Two equal rooms joined by one door

The hard box 0 < x < 14, 0 < y < 8 has a thin hard wall at x = 7, open for 2 < y < 5. Bound the lowest levels of the continuum −∇².

Bounds, including those on the lowest level's shift, are rounded outwards (lower ones down, upper ones up). Gaps and the shift come from the printed numbers.

Without the wall, the first levels are 65π²/3136 = 0.2046 and 113π²/3136 = 0.3556331. With the door shut, the first is 113π²/3136 = 0.3556331. At energy E, the mode sin qy with q = mπ/8 has κ = √(q² − E), and with unit value at the wall and zero at both ends, its slope drops there by D = 2κ coth 7κ.

Weinstein's method lowers the levels by relaxing ψ = 0 on the wall to the single condition ∫gψ dy = 0. Take g = 1 on (0, 1.75), 5 on (1.75, 2), 6 on (5, 5.25) and 1 on (5.25, 8), so that G = ∫g sin qy dy = [1 + 4 cos(7q/4) − 5 cos(2q) + 6 cos(5q) − 5 cos(21q/4) − cos(8q)]/q. At E = 0.298:

m | κ | D | G | G²/D ≤
1 | 0.37919i | −1.431 | 4.119 | −11.85
2 | 0.5647 | 1.130 | −0.871 | 0.68
3 | 1.044 | 2.088 | 3.580 | 6.14
4 | 1.473 | 2.946 | 2.049 | 1.43
5 | 1.886 | 3.772 | −0.338 | 0.04
6 | 2.292 | 4.584 | −1.224 | 0.33
7 | 2.694 | 5.388 | 0.947 | 0.17
8 | 3.094 | 6.188 | −1.476 | 0.36
9 | 3.492 | 6.984 | −0.012 | 0.01
10 | 3.889 | 7.778 | 2.176 | 0.61

The later terms add at most 1.87, for a total of at most −0.21. A negative total means that the constraint removes the one level below E, so λ₁ ≥ 0.298. From above, let ψ solve −∇²ψ = Eψ in each room. Across the door it is piecewise linear, with 0 at the ends and 4 at 2.5, 6 at 3.5 and 5 at 4.5. Its transform is F = [−8 sin(2q) + 6 sin(5q/2) + 3 sin(7q/2) + 9 sin(9q/2) − 10 sin(5q)]/q². At E = 0.309:

m | κ | D | F | F²D ≤
1 | 0.39343i | −1.927 | 12.078 | −281.1
2 | 0.5548 | 1.111 | 3.758 | 15.7
3 | 1.0387 | 2.0774 | −7.6641 | 122.1
4 | 1.469 | 2.938 | −4.053 | 48.3
5 | 1.883 | 3.766 | 2.663 | 26.8
6 | 2.2897 | 4.579 | 1.303 | 7.8
7 | 2.692 | 5.384 | −0.343 | 0.7
8 | 3.092 | 6.184 | 1.216 | 9.2
9 | 3.4903 | 6.981 | 0.366 | 1.0
10 | 3.8874 | 7.775 | −1.486 | 17.2

The later terms add at most 27.0, for a total of at most −5.3. This has the sign of ∫|∇ψ|² − Eψ², so λ₁ ≤ 0.309. With several functions of each kind the sums become matrices, whose negative eigenvalues count the levels. The first row below starts afresh, with a constant g on each piece of wall and a single hat function in each door, and later rows subdivide these, most finely near the wall's tips. Levels that the first row already fixes to within 0.05% are left out.

functions g, ψ | λ₁ | λ₃ | λ₄ | λ₅ | λ₁'s gap/shift | time
2, 1 | 0.279 to 0.318 | 0.690 to 0.780 | 0.807 to 0.819 | 0.818 to 0.835 | 76% | 90 ms
8, 5 | 0.3020 to 0.3064 | 0.739 to 0.751 | 0.8182 to 0.8183 | 0.8195 to 0.8227 | 8.6% | 0.1 s
15, 11 | 0.3036 to 0.3048 | 0.7437 to 0.7465 | 0.8182 to 0.8183 | 0.8208 to 0.8215 | 2.3% | 0.1 s
30, 23 | 0.304113 to 0.304202 | 0.7448 to 0.7451 | 0.8182 to 0.8183 | 0.8211 to 0.8212 | 0.17% | 0.3 s

The shift of λ₁ from the shut room is 0.05143 to 0.05153, and the table divides by the first. This shift is also the splitting from the lowest odd state, since that ignores the door.